Consistent marginals for the spin-(2, ½) XY sawtooth chain with a field along x

Each cell n ∈ ℤ has spins aₙ and bₙ of lengths 2 and ½ (ħ = 1), and

H = Σₙ [aˣₙbˣₙ + bˣₙaˣₙ₊₁ + 0.5 (aʸₙbʸₙ + bʸₙaʸₙ₊₁ + aˣₙaˣₙ₊₁) + 0.25 aʸₙaʸₙ₊₁ − 1.5 (aˣₙ + bˣₙ)].

Bound the ground-state energy per cell, e, by requiring a cluster's density matrix to look translation invariant.

Gaps and percentages come from the printed, rounded numbers, unless stated otherwise.

On the consecutive sites a₁, b₁, a₂, b₂ (written a₁…b₂), sharing each term equally among its copies gives

K = (1/2) (aˣ₁bˣ₁ + aˣ₂bˣ₂ + bʸ₁aʸ₂ + aˣ₁aˣ₂) + bˣ₁aˣ₂ + (1/4) (aʸ₁bʸ₁ + aʸ₂bʸ₂ + aʸ₁aʸ₂) − (3/4) (aˣ₁ + aˣ₂ + bˣ₁ + bˣ₂),

whose translates add up to H. The lowest of the 100 levels of K is −3.8270. So e ≥ −3.827 (bounds are verified and rounded outwards). Averaged over translations, the true state has the same reduced density matrix (marginal) on a₁b₁ and a₂b₂, and minimizing ⟨K⟩ under that condition raises the bound to −2.829. To see what matters, each row below requires one more operator to have the same mean on all its copies in the cluster. Each was picked for its gain and simplicity, from up to 13 tried at that step. Any last rows that gained almost nothing are left out.

operator | copies' means in the previous optimal density matrix | e ≥ | part of the full gain so far | lost if only this row is dropped (from unrounded values)
aˣₙbˣₙ | 0.95, −0.97 | −3.107 | 72% | 97%
bˣₙ | −0.10, 0.45 | −2.870 | 96% | 20%
aʸₙbʸₙ | 0.05, −0.29 | −2.842 | 99% | 3%

The multipliers of these conditions add terms that cancel between translates. Rounded, they give the certificate

K′ = aˣ₁bˣ₁ + bˣ₁aˣ₂ + 0.5 aʸ₁bʸ₁ + 0.5 bʸ₁aʸ₂ + 0.5 aˣ₁aˣ₂ + 0.25 aʸ₁aʸ₂ − 0.75 aˣ₁ − 0.75 aˣ₂ − 1.5 bˣ₁.

The cluster also holds b₂, which this operator leaves free but the sectors count. The lowest of the 100 levels of K′ is −2.8444. So e ≥ −2.845. The last row's −2.842 uses the multipliers before rounding, and the full −2.829 uses all the conditions, in separate certificates.

On b₁…b₃, equal shares give −3.326, and equal marginals on b₁a₂b₂ and b₂a₃b₃ give −2.823.

operator | copies' means in the previous optimal density matrix | e ≥ | part of the full gain so far | lost if only this row is dropped (from unrounded values)
bˣₙ | 0.0001, 0.48, 0.0001 | −3.116 | 42% | 7%
(aˣₙ)²bˣₙ | 0.36, −0.18 | −3.089 | 47% | 0.3%
aˣₙbˣₙ | 0.74, −0.96 | −3.083 | 48% | 49%
bˣₙaˣₙ₊₁ | −0.96, 0.93 | −2.854 | 94% | 49%
bʸₙaʸₙ₊₁ | −0.18, −0.08 | −2.852 | 94% | 3%
aʸₙbʸₙ | −0.01, −0.18 | −2.836 | 97% | 3%

Rounded, the multipliers of these conditions give

K″ = aˣ₂bˣ₂ + bˣ₂aˣ₃ + 0.5 aʸ₂bʸ₂ + 0.5 bʸ₂aʸ₃ + 0.5 aˣ₂aˣ₃ + 0.25 aʸ₂aʸ₃ − 0.75 aˣ₂ − 0.75 aˣ₃ − 2.25 bˣ₂ + 0.75 bˣ₃ + 0.25 (aˣ₂)²bˣ₂ − 0.25 (aˣ₃)²bˣ₃.

The cluster also holds b₁, which this operator leaves free but the sectors count. The lowest of the 200 levels of K″ is −2.8426. So e ≥ −2.843. The last row's −2.836 uses the multipliers before rounding, and the full −2.823 uses all the conditions, in separate certificates.

Matrix-product states of bond dimension χ give e ≤ −2.807 (χ = 2) and −2.808 (χ = 4 to 32). The best product state found has −2.7500, so the correlation energy is about 0.0580. The table's three lower bounds impose no condition, equal means for the terms of H, and equal marginals. The gap from the third to −2.808 is given relative to the correlation energy.

best cluster tried of each length | states | no condition | terms of H | marginals | gap | time
a₁b₁a₂ | 50 | −2.845 | −2.845 | −2.845 | 64% | 0.4 s
a₁…b₂ | 100 | −3.827 | −2.841 | −2.829 | 36% | 0.1 s
b₁…b₃ | 200 | −3.326 | −2.837 | −2.823 | 26% | 0.8 s

Hence −2.823 ≤ e ≤ −2.808. The lower bound comes from the marginals on b₁…b₃, by a separate certificate that is not printed. On b₁…b₃, operators outside H close 48% of the gap left at −2.837.

uncertified mean | optimum on 4 spins | on 5 | trial state
aˣₙbˣₙ | 0.001 | 0.0003 | −0.0001
bˣₙaˣₙ₊₁ | 0.001 | 0.0003 | −0.0001
aʸₙbʸₙ | −0.065 | −0.057 | −0.082
bʸₙaʸₙ₊₁ | −0.065 | −0.057 | −0.082
aˣₙaˣₙ₊₁ | −3.830 | −3.831 | −3.886
aʸₙaʸₙ₊₁ | −0.394 | −0.383 | −0.146
aˣₙ | 0.016 | 0.015 | 0.016
bˣₙ | 0.485 | 0.488 | 0.482

The optimum has entropy under 0.01 bits on a₁…b₂ but 1.29 on a₁b₁, a drop that no translation-invariant state can have. On b₁…b₃ the drop is 1.2 bits.

With coefficient g on O = aˣₙ + bˣₙ, equal marginals within b₁…b₃ and freshly optimized trial states with χ ≤ 16 give:

g | e ≥ | e ≤ | product state | gap | ⟨O⟩ at the optimum | in the trial state
−0.375 | −2.271 | −2.253 | −2.188 | 28% | 0.475 | 0.482
−0.75 | −2.452 | −2.436 | −2.375 | 26% | 0.488 | 0.491
−1.5 | −2.823 | −2.808 | −2.7500 | 26% | 0.503 | 0.498
−2.25 | −3.4543 | −3.4507 | −3.3750 | 4.8% | 1.476 | 1.482
−3 | −4.5703 | −4.5682 | −4.5000 | 3.1% | 1.495 | 1.495